Closed-form bounds for a benzenoid C₃₀H₁₈ hydrocarbon of seven rings in the Hubbard model

The molecule is C₃₀H₁₈, with the SMILES c1ccc2c(c1)ccc1cc3cc4cc5c(ccc6ccccc65)cc4cc3cc12. Its 30 carbons, numbered in that order, have one π orbital each, and the 36 bonds are 1–2–3–4–5–6, 7–8–…–24, 25–26–27–28–29–30, 1–6, 4–30, 5–7, 9–30, 11–28, 13–26, 15–24, 16–25 and 19–24. The Hamiltonian is H = −t Σ hᵢⱼ + U Σ nᵢ↑nᵢ↓, where hᵢⱼ = Σσ (c†ᵢσ cⱼσ + h.c.) hops along a bond. Here t = 1 and U = 12, so energies are in units of t.

We bracket E₀, the lowest energy of this finite lattice model with 30 π electrons, from the bond graph and its spectrum. Working figures are rounded, while bounds come from interval arithmetic.

Bounds are rounded outwards (lower ones down, upper ones up), and working figures to the nearest. Gaps and percentages come from the printed bounds, and a percentage after “at least” is rounded down.

The graph is bipartite, with the 15 atoms 1, 3, 5, 8, 10, 12, 14, 16, 18, 20, 22, 24, 26, 28 and 30 on one sublattice and 15 on the other, so by Lieb's theorem the ground state has spin 0. Its adjacency matrix A has no zero eigenvalues, and the eigenvalues are ±x, where y = x² solves y¹⁵ − 36y¹⁴ + 576y¹³ − … − 400 = 0. So x = 2.53837, 2.43480, 2.22247, 1.95131, 1.70350, 1.55605, 1.41421 (twice), 1.22559, 1.19612, 1, 0.83191, 0.68334, 0.62776 and 0.26905. Dropping the repulsion gives E₀ ≥ −2Σx ≥ −42.138.

At half filling the repulsion equals 6Σ(nᵢ − 1)². Give each atom all of its repulsion and half of each hop. Its d neighbours act as one orbital with hopping √d/2, so that star's lowest energy is 3 − √(9 + d). With 18 of degree 2 and 12 of degree 3, E₀ ≥ −18×0.3167 − 12×0.4642 = −11.2710.

Langer and Mattis's bound splits H − 90 by spin, into two copies of Tσ + 3Σsᵢ(nᵢσ − ½), where Tσ is one spin's hopping and sᵢ = 2nᵢ,−σ − 1 = ±1 is conserved. With s the diagonal matrix of those signs, each is at least −½tr√(A² + 9 − 3(As + sA)). Changing sign on one sublattice reverses only the last term, so by concavity it can be dropped:
E₀ ≥ 90 − tr√(A² + 9) ≈ 90 − 2(3.9298 + 3.8637 + 3.7335 + 3.5788 + 3.4499 + 3.3795 + 2×3.3166 + 3.2407 + 3.2297 + 3.1623 + 3.1132 + 3.0768 + 3.0650 + 3.0120) = −10.9362, and the certified bound is E₀ ≥ −10.937.

Counting closed walks avoids the eigenvalues. From tr A² = 72, Jensen's inequality gives E₀ ≥ 90 − 30√(12/5 + 9) ≥ −11.292. The graph has 36 bonds, 54 two-bond paths, 80 three-bond paths, 12 three-armed stars and seven 6-cycles, so tr A⁴ = 2×36 + 4×54 = 288 and tr A⁶ = 2×36 + 12×54 + 6×80 + 12×12 + 12×7 = 1428. The Gauss rule with these moments of y = x² has nodes at the roots of 48y² − 307y + 276, 1.082 and 5.314, with weights 20.657 and 9.343. It can only overestimate √(y + 9), whose fourth derivative is negative, so E₀ ≥ −10.939, which recovers 99% of the 0.355 that Jensen lost.

For upper bounds, let the two spins fill the negative levels of −A with opposite staggered potentials ±Δ. At Δ = 5.8, with ω = √(x² + Δ²), each eigenvalue ±x contributes −x²/ω to the hopping energy and Δ/ω to the total staggered moment.

x | eigenvalues | ω | x²/ω | Δ/ω
2.53837 | 2 | 6.33114 | 1.01772 | 0.91611
2.43480 | 2 | 6.29033 | 0.94244 | 0.92205
2.22247 | 2 | 6.21123 | 0.79523 | 0.93379
1.95131 | 2 | 6.11945 | 0.62221 | 0.94780
1.70350 | 2 | 6.04499 | 0.48005 | 0.95947
1.55605 | 2 | 6.00511 | 0.40321 | 0.96584
1.41421 | 4 | 5.96992 | 0.33501 | 0.97154
1.22559 | 2 | 5.92807 | 0.25338 | 0.97840
1.19612 | 2 | 5.92205 | 0.24159 | 0.97939
1.00000 | 2 | 5.88558 | 0.16991 | 0.98546
0.83191 | 2 | 5.85936 | 0.11811 | 0.98987
0.68334 | 2 | 5.84012 | 0.07996 | 0.99313
0.62776 | 2 | 5.83387 | 0.06755 | 0.99419
0.26905 | 2 | 5.80624 | 0.01247 | 0.99893

The hopping energy is −11.74770, and the moment per atom is m = 0.967167. Each atom's double occupancy is (1 − mᵢ²)/4, and uneven moments only lower the total, so this spin-density wave's repulsion is at most 90(1 − m²) ≈ 5.81292, and E₀ ≤ −5.934. A self-consistent unrestricted determinant reaches −5.938.

A product of singlets puts the six-electron ground state on the hexagons {1, 2, 3, 4, 5, 6}, {9, 10, 11, 28, 29, 30}, {13, 14, 15, 16, 25, 26} and {19, 20, 21, 22, 23, 24} (at most −1.3998 each) and the two-electron one on 7–8 and 17–18 (6 − √40 = −0.3246 each), and leaves one electron on each of atoms 12 and 27. The other 10 bonds average to zero, so E₀ ≤ −6.248.

With the product of singlets, −10.937 ≤ E₀ ≤ −6.248, a gap of 75% of that state's binding energy from separate atoms. A matrix-product state of bond dimension 200 reaches −7.686, so at least 30% of that gap is on the upper side. Redoing the closed-form constructions at other U, with Δ retuned (to 0, the free determinant, for U ≤ 2), gives:

U | E₀ ≥ | ≤ spin-density wave | ≤ product of singlets | gap to the best of these
0.5 | −38.619 | −38.387 | −32.631 | 0.60%
1 | −35.530 | −34.637 | −29.527 | 2.6%
2 | −30.402 | −27.137 | −24.109 | 12%
4 | −23.126 | −16.481 | −16.331 | 40%
8 | −15.066 | −8.785 | −9.136 | 65%
16 | −8.510 | −4.472 | −4.733 | 80%